The monomer–dimer gas on the NbO net

The infinite NbO net has sites A, B and C in each cell (r₁,r₂,r₃). The bonds are A–B, A–B(−1,−1,0), A–C, A–C(−1,0,−1), B–C(0,1,0), B–C(0,0,−1) and their translates, where a bare letter means cell 0. Dimers cover bonds, no two sharing a site, with activity z = 1. Bound the pressure p = lim (ln Z)/N per site.

Bounds are rounded outwards (lower ones down, upper ones up). Gaps and percentages come from the printed numbers.

By Heilmann–Lieb the matching polynomial's roots are real, with squares x ≤ 4(4 − 1) = 12. So p is the mean of g(x) = ½ ln(1 + x), whose derivatives alternate in sign. By Godsil, ⟨xᵏ⟩ counts closed walks of length 2k on the tree of self-avoiding paths.

From any site, the paths of 1, 2, … steps number 4, 12, 36, 108, 324, and the closed walks of 2, 4, … steps 4, 4² + 4×3 = 28, 4³ + 2×4×12 + 4×3² + 36 = 232, then 2092 and 19864.
With four rings of 6 bonds per cell, the mean first departs from that on the tree of all non-reversing paths at k = 6: 195352 − 12×4/3 = 195336.

For k = 0, 1, …, the moments mₖ = ⟨xᵏ⟩ begin 1, 4, 28, 232, 2092, 19864, 195336, 1970224. The means of (12 − x)xᵏ begin 8, 20, 104, 692, 5240, 43032.

A Gauss, Radau or Lobatto rule replaces the spectrum by a few weighted nodes with the same moments up to order K, fixing none, one or both ends of x's range as nodes. The others are the roots of a polynomial that is orthogonal under the weight which vanishes at those ends. The rule integrates a Hermite interpolant of g, whose remainder has one sign, so rules with a node at 0 give lower bounds and the others upper bounds.
K = 1: Lobatto gives (2/3) g(0) + (1/3) g(12), so p ≥ 0.427.
   Gauss gives g(4), so p ≤ 0.805.
K = 2: Radau gives (3/7) g(0) + (4/7) g(7), so p ≥ 0.594.
   Radau gives (16/19) g(5/2) + (3/19) g(12) ≈ 0.5275 + 0.2025, so p ≤ 0.730.
K = 3: Lobatto gives (9/26) g(0) + (125/221) g(26/5) + (3/34) g(12) ≈ 0 + 0.516 + 0.113, so p ≥ 0.629.
   Gauss, from the roots of x² − 10x + 12, gives 0.6387 g(5 − √13) + 0.3613 g(5 + √13) ≈ 0.279 + 0.409, so p ≤ 0.688.
K = 4: Radau, from the roots of x² − 13x + 33, gives (3/11) g(0) + 0.4832 g((13 − √37)/2) + 0.2441 g((13 + √37)/2) ≈ 0 + 0.361 + 0.287, so p ≥ 0.648.
   Radau, from the roots of x² − 8x + 7, gives (6/11) g(1) + (2/5) g(7) + (3/55) g(12) ≈ 0.189 + 0.416 + 0.070, so p ≤ 0.675.
K = 5: Lobatto, from the roots of 7x² − 76x + 153, gives (4/17) g(0) + 0.43474 g((38 − √373)/7) + 0.29382 g((38 + √373)/7) + (3/83) g(12) ≈ 0 + 0.2826 + 0.3258 + 0.0464, so p ≥ 0.654.
   Gauss, from the roots of x³ − 16x² + 63x − 36, gives 0.4531 g(0.6857) + 0.3741 g(5.181) + 0.1728 g(10.13) ≈ 0.1183 + 0.3407 + 0.2082, so p ≤ 0.668.
K = 6: Radau, from the roots of 81x³ − 1535x² + 8210x − 10803, gives (717/3601) g(0) + 0.37678 g(1.9595) + 0.29624 g(6.4681) + 0.12787 g(10.523) ≈ 0 + 0.2044 + 0.2978 + 0.1563, so p ≥ 0.6585.
   Radau, from the roots of 108x³ − 1489x² + 4892x − 2215, gives 0.4019 g(0.5372) + 0.351914 g(4.23515) + 0.221179 g(9.01470) + 0.024985 g(12) ≈ 0.08640 + 0.29128 + 0.25480 + 0.03204, so p ≤ 0.6646.

Gaps are relative to the last row's midpoint, p ≈ 0.661, and some odd K are skipped.
K | p ≥ | p ≤ | gap/p
6 | 0.6585 | 0.6646 | 0.92%
7 | 0.6598 | 0.6629 | 0.47%
8 | 0.6607 | 0.6623 | 0.24%
10 | 0.66123 | 0.66163 | 0.061%
12 | 0.66137 | 0.66148 | 0.017%
14 | 0.661409 | 0.661439 | 0.0045%
16 | 0.6614197 | 0.6614279 | 0.0012%
These rules and 16 exact moments took 3 s. The Mayer series begins 2 − 7 + 116/3 − 523/2 ≈ −227.8, with growing terms. At K = 8, knowing only x ≤ 24 gives p ≤ 0.6626, and having no ceiling p ≤ 0.6629, which multiply the gap by 1.2 and 1.4.

The covered share of the sites is ρ = ⟨zx/(1 + zx)⟩. Its derivatives in x alternate too, and the rules without the top node are Padé approximants. These are the first few.
ρ ≤ 4z/(1 + 4z) = 0.8000
ρ ≥ 4z/(1 + 7z) = 0.5000
ρ ≤ (4z + 12z²)/(1 + 10z + 12z²) ≤ 0.6957
ρ ≥ (4z + 24z²)/(1 + 13z + 33z²) ≥ 0.5957
ρ ≤ (4z + 36z² + 36z³)/(1 + 16z + 63z² + 36z³) ≤ 0.6552
K = 16 gives 0.634839 ≤ ρ ≤ 0.634919. The Bethe approximation, which ignores rings, gives p ≈ 0.661355, and that lies 0.0098% of p below the lower bound. As z → ∞, the upper rule for ½⟨ln x⟩ puts the entropy of close-packed dimers at most 0.3229 per site, where the Brègman–Kahn–Lovász bound ln(4!)/8 is 0.3973.